²⁵Na in the p1/2–s1/2–d5/2 shell model with a Gaussian force, spin 5/2

²⁵Na is modelled as five protons and eight neutrons outside an inert ¹²C core, in the finite basis of the orbits 0p1/2, 1s1/2 and 0d5/2 at ε = 0, 3.1 and 3.9 MeV. They interact only through the force v exp(−r₁₂²/b²), for oscillator orbitals of length b, with v = −36, −24, 12 and 60 MeV in triplet-even, singlet-even, triplet-odd and singlet-odd states. Bound E, the lowest of the 302 levels with spin I = 5/2 and either parity.

Bounds are rounded outwards (lower ones down, upper ones up). Gaps come from the printed numbers.

Diagonal elements of the interaction V, in MeV:
p1/2–p1/2, J = 0, 1: −0.86, −2.22
p1/2–s1/2, J = 0, 1: −3.46, −0.91 (T = 0) and 0.84, −0.21 (T = 1)
p1/2–d5/2, J = 2, 3: −2.51, −2.14 (T = 0) and 0.61, −0.91 (T = 1)
s1/2–s1/2, J = 0, 1: −1.95, −2.93
s1/2–d5/2, J = 2, 3: 0.56, −2.78 (T = 0) and −0.89, 0.56 (T = 1)
d5/2–d5/2, J = 0…5: −1.64, 0.65, −0.30, −0.67, −0.03, −2.82
Between J = 0 pairs in p1/2, s1/2, d5/2, V ≈ [−0.86, −0.31, −1.58; −0.31, −1.95, −0.64; −1.58, −0.64, −1.64].

Average over all determinants of protons (p1/2)² (s1/2)² (d5/2)¹, neutrons (p1/2)² (s1/2)² (d5/2)⁴. Pair counts times means of the unrounded V, isospin 0 then 1, are 3·(−2.224) + 3·(−0.855) for p1/2–p1/2, 4·(−1.547) + 12·0.053 for p1/2–s1/2, 5·(−2.295) + 15·(−0.278) for p1/2–d5/2, 3·(−2.930) + 3·(−1.953) for s1/2–s1/2, 5·(−1.390) + 15·(−0.046) for s1/2–d5/2 and (7/3)·(−1.608) + (23/3)·(−0.229) for d5/2–d5/2. With Σε = 31.9, this centroid, taken without regard to spin, is −26.33.

H is the sum over 78 pairs of V + (ε₁ + ε₂)/12, whose lowest eigenvalues, with their (J, T), are at least −3.411 (1⁺, 0), −3.206 (0⁻, 0), −2.839 (0⁺, 1) and −2.590 (3⁺, 0). So E ≥ 78·(−3.411) ≥ −266.06. By Sasaki's bound one pair state holds at most (13 − 1)/2 = 6 pairs, so filling the multiplets gives E ≥ 18·(−3.411) + 6·(−3.206) + 18·(−2.839) + 36·(−2.590) ≥ −224.98.

Minimizing ⟨H⟩ over two-body density matrices that obey necessary conditions gives a lower bound. Coupled to good angular momentum, the matrix has 30 entries, with ⟨I²⟩ = 35/4 (which fixes the spin only on average) and ⟨T²⟩ ≥ 15/4. D, Q and G require ⟨O†O⟩ ≥ 0 for O = aa, a†a† and a†a, and T1 and T2 require ⟨O†O + OO†⟩ ≥ 0 for a†a†a† and a†a†a, in blocks labelled by the rank, parity and isospin of O. Where a row's optimum clearly violates a block not yet imposed, one is named. The last row gives up isospin averaging, to fix exactly Z = 5 valence protons.
conditions | blocks, largest size | E ≥ | gap | violated eigenvalue | time
D | 16, 3 | −201.41 | 4520% | G(1⁺, 0): −11 | 20 ms
DQ | 32, 3 | −64.33 | 903% | G(1⁺, 0): −2.5 | 30 ms
DG | 36, 3 | −40.23 | 267% | Q(3⁺, 0): −0.17 | 30 ms
DQG | 52, 3 | −37.37 | 191% | T2(3/2⁺, 1/2): −0.25 | 30 ms
+T1 | 75, 8 | −35.89 | 152% | T2(3/2⁺, 1/2): −0.15 | 70 ms
+T2 | 102, 24 | −32.42 | 61% | – | 0.2 s
+sharp Z | 110, 48 | −31.40 | 34% | – | 1 s
From above, diagonalization in the better parity sector (529 states, 90 ms) gives −30.12. So −31.40 ≤ E ≤ −30.12 MeV, with the lower bound from the +sharp Z row, whose own certificate isn't printed. Gaps to that upper bound are shares of 3.79 MeV, the trial state's gain below the centroid.

In the trial state, the DQG certificate's squares make up its gap of 7.25 MeV (G 63%, Q 37%). Of its 20 G blocks, these matter most. Listed, from unrounded values, are the lowest eigenvalue at the DQ optimum, the MeV lost if the block is dropped, its squares' value in the trial state, and the main transitions in its leading square.
block | eigenvalue | loss | value | transitions
(1⁺, 1) | −0.66 | 2.0 | 2.31 | 46% s1/2→s1/2, 41% d5/2→d5/2, 13% p1/2→p1/2
(3⁺, 0) | −1.22 | 1.4 | 0.79 | 44% d5/2→d5/2, 39% d5/2→s1/2, 17% s1/2→d5/2
(1⁺, 0) | −2.50 | 0.27 | 0.22 | 86% p1/2→p1/2, 8% d5/2→d5/2, 6% s1/2→s1/2
(3⁺, 1) | −0.13 | 0.18 | 0.87 | 53% d5/2→d5/2, 33% d5/2→s1/2, 14% s1/2→d5/2
(3⁻, 0) | −0.80 | 0.13 | 0.23 | 91% d5/2→p1/2, 9% p1/2→d5/2
(0⁺, 1) | −0.30 | 0.030 | 0.11 | 99% p1/2→p1/2
(1⁻, 0) | −1.63 | 0.0070 | 0.01 | 89% s1/2→p1/2, 11% p1/2→s1/2

The orbits' occupations (uncertified), and the number of pairs in the fullest J = 0 isotriplet:
optimum | p1/2 | s1/2 | d5/2 | pairs
DQ | 3.13 | 2.00 | 7.87 | 14.70
DQG | 3.85 | 2.76 | 6.39 | 3.29
+T1 | 3.65 | 2.75 | 6.60 | 3.44
+T2 | 3.84 | 3.44 | 5.73 | 2.98
diagonalization | 3.90 | 3.54 | 5.55 | 2.95

With ⟨H⟩ ≤ −30.12 added, the last rung proves that the lowest state has, on average, 3.39 to 4.00 nucleons in p1/2, 1.55 to 3.97 in s1/2 and 5.11 to 7.54 in d5/2.